The saturation field of a spin-½ Heisenberg strip with two sites, two triangles and three squares per cell

Each cell n ∈ ℤ has spins aₙ and bₙ of length ½ (ħ = 1), and

H = H₀ − h Sᶻ_total, with H₀ = Σₙ [aₙ·bₙ + bₙ·aₙ₊₁ − aₙ·aₙ₊₁ + aₙ·aₙ₊₂ − bₙ·bₙ₊₂].

Bracket h_sat, the least h at which the polarized state is a ground state.

Bounds and percentage ranges are rounded outwards (lower ends down, upper ends up), but values after ≈ are rounded to the nearest. Excesses come from the printed numbers.

The polarized state has ⟨H₀⟩ = 3 × 1/4 − 2 × 1/4 = 0.25 per cell. A magnon (one spin lowered by a step) of momentum k costs an eigenvalue of h + T, where the Hermitian matrix T has

T_aa = −1 − cos k + cos 2k, T_bb = −cos 2k, T_ab = 0.5 (1 + e^(−ik)).

With u = cos k, det(h + T) = h² − uh − h − 4u⁴ + 2u³ + 6u² − 1.5u − 2.5. This is h(h − 2) at k = 0 and (h − 1)(h + 1) at k = π. Over all k, the largest root in h occurs at k ≈ 0.399π. Below it a magnon lowers the energy, so h_sat ≥ h₁ ≈ 2.32676.

For each spin let ν = ½ − Sᶻ and β = S⁺. Then, summing the quadratic form over sites, H = const + β†(h + T)β + V, with

V = Σₙ [ν(aₙ)ν(bₙ) + ν(bₙ)ν(aₙ₊₁) − ν(aₙ)ν(aₙ₊₁) + ν(aₙ)ν(aₙ₊₂) − ν(bₙ)ν(bₙ₊₂)].

Magnons attract through ν(aₙ)ν(aₙ₊₁) and ν(bₙ)ν(bₙ₊₂), so h₁ might not suffice.

N magnons that change H₀ by E prove h_sat ≥ −E/N. On Bloch sums of the magnon pairs a₁a₂, a₁b₂, a₁a₄ and a₁a₆ with momentum π, H₀ changes by [[−4, 0.5, 1, 0], [0.5, −1, 0, 0], [1, 0, −2, 1], [0, 0, 1, −2]], with lowest level at most −4.5372, so h_sat ≥ 2.2686, not yet above h₁. Each row below limits the span from the first magnon to the last, in sites ordered a₁, b₁, a₂, …, which cramps the larger N.

N | greatest span | states | momentum | mean span | h_sat ≥ | above h₁?
2 | 48 | 96 | π | 3.5 | 2.3763 | yes
3 | 24 | 552 | 0.64π | 14.0 | 2.3242 | no
4 | 16 | 1120 | 0 | 12.2 | 2.2259 | no
5 | 12 | 990 | 0 | 10.5 | 1.8113 | no
6 | 12 | 1584 | 0 | 11.5 | 1.6000 | no

The two magnons favour a₁a₂ (69%), a₁a₄ (18%) and a₁a₆ (4.7%), with the rest spread over other configurations.

From above, H is the sum of the translates of

K = (1/3) (a₁·b₁ + a₂·b₂ + a₃·b₃) + (1/2) (b₁·a₂ + b₂·a₃) − (1/2) (a₁·a₂ + a₂·a₃) + a₁·a₃ − b₁·b₃ − h[(1/3) (aᶻ₁ + aᶻ₂ + aᶻ₃ + bᶻ₁ + bᶻ₂ + bᶻ₃)],

whose polarized state lies below all its states with 1, 2, 3 and 4 magnons beyond h ≈ 3.410, 2.534, 1.690 and 1.267 respectively (no larger number needs more than the highest of these), so h_sat ≤ 3.410. Longer runs of sites, and added terms that cancel between translates, give these upper bounds:

best cluster tried of each length | equal shares | best terms added | excess over 2.3763 | time
a₁…b₃ | 3.410 | 2.615 | 10% | 0.09 s
a₁…a₄ | 2.705 | 2.613 | 10% | 0.1 s
a₁…b₄ | 2.719 | 2.613 | 10% | 0.3 s
a₁…a₅ | 2.805 | 2.490 | 4.8% | 2 s

So 2.3763 ≤ h_sat ≤ 2.490, which exceeds h₁ by 2.1 to 7.1%. The lower bound comes from the row with N = 2 and greatest span 48, and the upper from the row a₁…a₅, by separate certificates that are not printed.

With coupling g on aₙ·aₙ₊₁ + bₙ·bₙ₊₂, and 2, 3 and 4 magnons kept within spans of only 32, 16 and 10 sites, which can understate or hide their binding:

g | h₁ | reached at | from 2 to 4 magnons | best upper bound on a₁…b₄
−0.25 | 2.9779 | k ≈ 0.463π | no clear gain | 3.0357
−0.5 | 2.7429 | k ≈ 0.443π | 2.7457 (N = 2) | 2.8908
−1.5 | 2 | k = 0 | 2.0536 (N = 2) | 2.3436
−2 | 2 | k = 0 | no clear gain | 2.0806
−3 | 2 | k = 0 | not needed | 2.0001